O(8) quantum rotors on the maple-leaf lattice

Each site of the infinite maple-leaf lattice (the 3.3.3.3.6 tiling, whose bonds form disjoint hexagons, disjoint triangles and dimers) has a unit vector n with 8 components, whose squared angular momentum L² has levels l(l + 6). A site has 2 hexagon bonds, 2 triangle bonds and 1 dimer bond.
H = ½ Σ L_i² − 6 Σ_hexagon n_i·n_j − 6 Σ_triangle n_i·n_j − 3 Σ_dimer n_i·n_j.
Bound the ground-state energy per site, e.

Bounds are rounded outwards (lower ones down, upper ones up). Gaps come from the printed bounds.

Write the coupling as −(27/2)n·γn, where the matrix γ has 2/9 on hexagon bonds, 2/9 on triangle bonds and 1/9 on dimer bonds. Then −1 ≤ γ ≤ 1, and dropping L² gives e ≥ −27/2. Next give each bond the share |γ_ij| of its ends' kinetic energy. Its ground state is rotation invariant, and there it is |γ_ij| times the pendulum L² − 27 cos θ, with cos θ = n_i·n_j, which is tridiagonal on the zonal harmonics C_l, since cos θ C_l = ((l + 6)C_(l+1) + l C_(l−1))/(2l + 6). Its off-diagonal entries are negative, so putting any positive numbers in place of the C_l bounds it by the least ratio of a row's value to its C_l. Successive ratios C_l/C_(l−1) = 0.339, 0.262, 0.207, 0.17, 0.186, 1, 1, … give at least −9.153. The shares add up to ½ per site, so e ≥ −4.577.

Completing a square gives L_i² ≥ div F_i − F_i² for any tangent field F_i. For a matrix B = b(γ), let F_i be the part of (Bn)_i tangent to the sphere, and s = n_i·(Bn)_i. Then L_i² ≥ 7(B_ii − s) + s² − (Bn)_i², and s² − 7s ≥ −49/4. What is left of H is a quadratic form in unit vectors, which its extreme eigenvalue bounds, so
e ≥ (7/2) tr b − 49/8 − ½ max(b² + 27γ),
with the trace taken per site and the maximum over −1 ≤ γ ≤ 1. Closed walks, with steps u = 2/9, v = 2/9 and w = 1/9, give tr γ² = 2u² + 2v² + w² = 17/81, tr γ³ = 6uvw + 2v³ = 40/729, tr γ⁴ = 6u⁴ + 20u²v² + 8u²w² + 8uv²w + 6v⁴ + 8v²w² + w⁴ = 641/6561 and tr γ⁵ = 50u³vw + 30u²v³ + 10u²vw² + 50uv³w + 20uvw³ + 10v⁵ + 10v³w² ≈ 0.0528, while tr γ = 0.
b = 4.98 − 2.71γ has tr b = 4.98 and b² + 27γ = 24.8004 + 0.0084γ + 7.3441γ² ≤ 32.153, so e ≥ −4.772.
b = 5.3 − 2.84γ − 1.26γ² has tr b ≈ 5.03556 and b² + 27γ = 28.09 − 3.104γ − 5.2904γ² + 7.1568γ³ + 1.5876γ⁴ ≤ 28.446, so e ≥ −2.724.
b = 5.29 − 2.6γ − 1.09γ² − 0.6γ³ has tr b ≈ 5.02831 and b² + 27γ = 27.9841 − 0.508γ − 4.7722γ² − 0.68γ³ + 4.3081γ⁴ + 1.308γ⁵ + 0.36γ⁶ ≤ 28, so e ≥ −2.526.
The spherical model's b = √(27 − 27γ) has tr b ≥ 4.9877 by Gauss quadrature, so e ≥ −2.169, which is the spin-wave energy less 49/8.

From above, independent rotors with |ψ|² = exp(κ cos θ) have ⟨cos θ⟩ = m(κ) = I₄(κ)/I₃(κ) and energy (7/8)κm − (27/2)m². At κ = 6.1, m = 0.5569 and e ≤ −1.214. Let |ψ|² be the distribution of the directions of Gaussian vectors, each component with covariance R = (27 + 0.18 − 27γ)^(−1/2), plus 0.021 in every entry. Their correlation ρ ≥ 0.28353, 0.30929 and 0.26189 across bonds gives ⟨n_i·n_j⟩ = (1225π/4096)ρ ₂F₁(½, ½; 5; ρ²) ≥ 0.26748, 0.29201 and 0.24691. The kinetic energy is ⅛ of the Fisher information under rotations, which forgetting the lengths can't raise. So it is at most 7(R_ii (R⁻¹)_ii − 1) ≤ 2.1205, and e ≤ 2.1205 − 6 × 0.26748 − 6 × 0.29201 − 3/2 × 0.24691 ≤ −1.606.

The table collects the lower bounds, by the degree of b. Gaps to −1.606 are relative to the best trial state's |e|, 1.606.
method | e ≥ | gap | seconds
single bonds | −4.577 | 185% | –
degree 1 | −4.772 | 197% | 0.008
degree 2 | −2.724 | 70% | 0.007
degree 3 | −2.526 | 57% | 0.006
degree 5 | −2.294 | 43% | 0.01
degree 8 | −2.202 | 37% | 0.06
square root | −2.169 | 35% | 0.1
So −2.169 ≤ e ≤ −1.606. Second-order perturbation theory gives −(36 + 36 + 1/2 × 9)/56 ≈ −1.366, above a trial state. Spin waves give −27/2 + 7/2 × 4.988 ≈ 3.96, above a trial state.

With N components, the coupling scaled as N(N − 1), and the better lower bound's gap relative to the size of the upper bound:
N | factor | e ≥ (bonds) | e ≥ (square root) | e ≤ | state | gap
2 | 1/28 | −0.179 | −0.136 | −0.062 | product | 119%
3 | 3/28 | −0.517 | −0.314 | −0.161 | product | 95%
5 | 5/14 | −1.67 | −0.86 | −0.52 | Gaussian | 65%
9 | 9/7 | −5.86 | −2.74 | −2.09 | Gaussian | 31%
16 | 30/7 | −19.32 | −8.55 | −7.36 | Gaussian | 16%
32 | 124/7 | −79.22 | −33.89 | −31.45 | Gaussian | 7.8%